Matching powers in a factorization for a cosine potential between two walls

(a) A particle on 0 < θ < π, with ψ = 0 at both ends, has H = −d²/dθ² + V with V = −19/8 − cos θ − (5/2) cos 2θ − (1/2) cos 3θ − (1/8) cos 4θ (ħ²/2m = 1). E₀ is its lowest energy. Choose the factorization so as to cancel as much of V as possible. Does it give E₀ exactly?
(b) As in (a), with V = −3 − (9/4) cos θ − (25/8) cos 2θ − (3/4) cos 3θ − (1/8) cos 4θ.

Bounds are rounded outwards (lower ones down, upper ones up). Gaps and percentages come from the rounded numbers as printed.

(a) Writing ψ = f(θ) sin θ turns H into −∇² + V on f, where ∇²f = f″ + 2f′ cot θ, with weight sin²θ, and V gains the constant 1. With c = cos θ ∈ [−1, 1] and the constant 1 included, V = −c⁴ − 2c³ − 4c² + c/2 + 1.

For real W(θ), integrating ‖f′ + Wf‖² by parts gives H = A†A + U, with A = d/dθ + W and U = V + div W − W², where div W = W′ + 2W cot θ. As A†A ≥ 0, E₀ ≥ inf U, and a number lies under U if the difference can be written with no negative term. Take W = (ac + b) sin θ, and cancel the coefficients in U of
  c⁴: a² − 1 = 0, take a = 1
  c³: 2ab − 2 = 2b − 2 = 0, so b = 1

With W = (c + 1) sin θ,
  div W = 4c² + 3c − 1 and W² = −c⁴ − 2c³ + 2c + 1
  U = 3c/2 − 1
  U + 5/2 = 3c/2 + 3/2 = (3/2)(c + 1) ≥ 0
so E₀ ≥ −5/2 = −2.5, though not with equality, as U isn't constant.

It pays to cancel less. For W = (5c/3) sin θ,
  div W = 20c²/3 − 5/3 and W² = 25c²/9 − 25c⁴/9
  U = 16c⁴/9 − 2c³ − c²/9 + c/2 − 2/3
  U + 4/5 = 16c⁴/9 − 2c³ − c²/9 + c/2 + 2/15 = (16/9)(c² − 9c/16 − 1/4)² + 31c²/144 + 1/45 ≥ 0
so E₀ ≥ −4/5 = −0.8.

Upper bound. The mean energy of any trial state is at least E₀. Take f = 1 + c/2, so that f′ = −(1/2) sin θ. Averaging over the normalized measure, ⟨cⁿ⁺²⟩/⟨cⁿ⟩ = (n + 1)/(n + 4) and odd moments vanish, so ⟨c²⟩ = 1/4, ⟨c⁴⟩ = 1/8 and ⟨c⁶⟩ = 5/64. Then
  norm = ⟨c²/4 + c + 1⟩ = 1/16 + 1 = 17/16
  kinetic = ⟨−c²/4 + 1/4⟩ = −1/16 + 1/4 = 3/16
  potential = ⟨−c⁶/4 − 3c⁵/2 − 4c⁴ − 47c³/8 − 13c²/4 + 3c/2 + 1⟩ = −5/256 − 1/2 − 13/16 + 1 = −85/256
and E₀ ≤ (3/16 − 85/256)/(17/16) = −37/272 < −0.136.

A more flexible state does better. Take f = 1 + c/2 + c², so that f′ = (−2c − 1/2) sin θ. With ⟨c⁸⟩ = 7/128 as well,
  norm = ⟨c⁴ + c³ + 9c²/4 + c + 1⟩ = 1/8 + 9/16 + 1 = 27/16
  kinetic = ⟨−4c⁴ − 2c³ + 15c²/4 + 2c + 1/4⟩ = −1/2 + 15/16 + 1/4 = 11/16
  potential = ⟨−c⁸ − 3c⁷ − 33c⁶/4 − 9c⁵ − 21c⁴/2 − 31c³/8 − 5c²/4 + 3c/2 + 1⟩ = −7/128 − 165/256 − 21/16 − 5/16 + 1 = −339/256
and E₀ ≤ (11/16 − 339/256)/(27/16) = −163/432 < −0.377.

So −0.800 ≤ E₀ ≤ −0.377, a gap of 6.9% of the zero-point energy (6.09). Numerically (uncertified) E₀ ≈ −0.4083. On the same scale the lower bounds −2.500 and −0.800 miss it by 34% and 6.4%, and the upper bounds −0.136 and −0.377 by 4.5% and 0.51%.

(b) With c = cos θ ∈ [−1, 1] and the constant 1 included, V = −c⁴ − 3c³ − 21c²/4 + 1.

Take W = (ac + b) sin θ, and cancel the coefficients in U of
  c⁴: a² − 1 = 0, take a = 1
  c³: 2ab − 3 = 2b − 3 = 0, so b = 3/2

With W = (c + 3/2) sin θ,
  div W = 4c² + 9c/2 − 1 and W² = −c⁴ − 3c³ − 5c²/4 + 3c + 9/4
  U = 3c/2 − 9/4
  U + 15/4 = 3c/2 + 3/2 = (3/2)(c + 1) ≥ 0
so E₀ ≥ −15/4 = −3.75, though not with equality, as U isn't constant.

It pays to cancel less. For W = 2c sin θ,
  div W = 8c² − 2 and W² = 4c² − 4c⁴
  U = 3c⁴ − 3c³ − 5c²/4 − 1
  U + 7/3 = 3c⁴ − 3c³ − 5c²/4 + 4/3 = 3(c² − c/2 − 1/2)² + (c − 3/4)² + 1/48 ≥ 0
so E₀ ≥ −7/3 > −2.34.

Upper bound. Take f = 1 + c, so that f′ = −sin θ. Averaging over the normalized measure, ⟨cⁿ⁺²⟩/⟨cⁿ⟩ = (n + 1)/(n + 4) and odd moments vanish, so ⟨c²⟩ = 1/4, ⟨c⁴⟩ = 1/8 and ⟨c⁶⟩ = 5/64. Then
  norm = ⟨c² + 2c + 1⟩ = 1/4 + 1 = 5/4
  kinetic = ⟨−c² + 1⟩ = −1/4 + 1 = 3/4
  potential = ⟨−c⁶ − 5c⁵ − 49c⁴/4 − 27c³/2 − 17c²/4 + 2c + 1⟩ = −5/64 − 49/32 − 17/16 + 1 = −107/64
and E₀ ≤ (3/4 − 107/64)/(5/4) = −59/80 < −0.73.

A more flexible state does better. Take f = 1 + c + c², so that f′ = (−2c − 1) sin θ. With ⟨c⁸⟩ = 7/128 as well,
  norm = ⟨c⁴ + 2c³ + 3c² + 2c + 1⟩ = 1/8 + 3/4 + 1 = 15/8
  kinetic = ⟨−4c⁴ − 4c³ + 3c² + 4c + 1⟩ = −1/2 + 3/4 + 1 = 5/4
  potential = ⟨−c⁸ − 5c⁷ − 57c⁶/4 − 43c⁵/2 − 87c⁴/4 − 23c³/2 − 9c²/4 + 2c + 1⟩ = −7/128 − 285/256 − 87/32 − 9/16 + 1 = −883/256
and E₀ ≤ (5/4 − 883/256)/(15/8) = −563/480 < −1.17.

So −2.34 ≤ E₀ ≤ −1.17, a gap of 15% of the zero-point energy (7.90). Numerically (uncertified) E₀ ≈ −1.352. On the same scale the lower bounds −3.75 and −2.34 miss it by 30% and 13%, and the upper bounds −0.73 and −1.17 by 7.9% and 2.3%.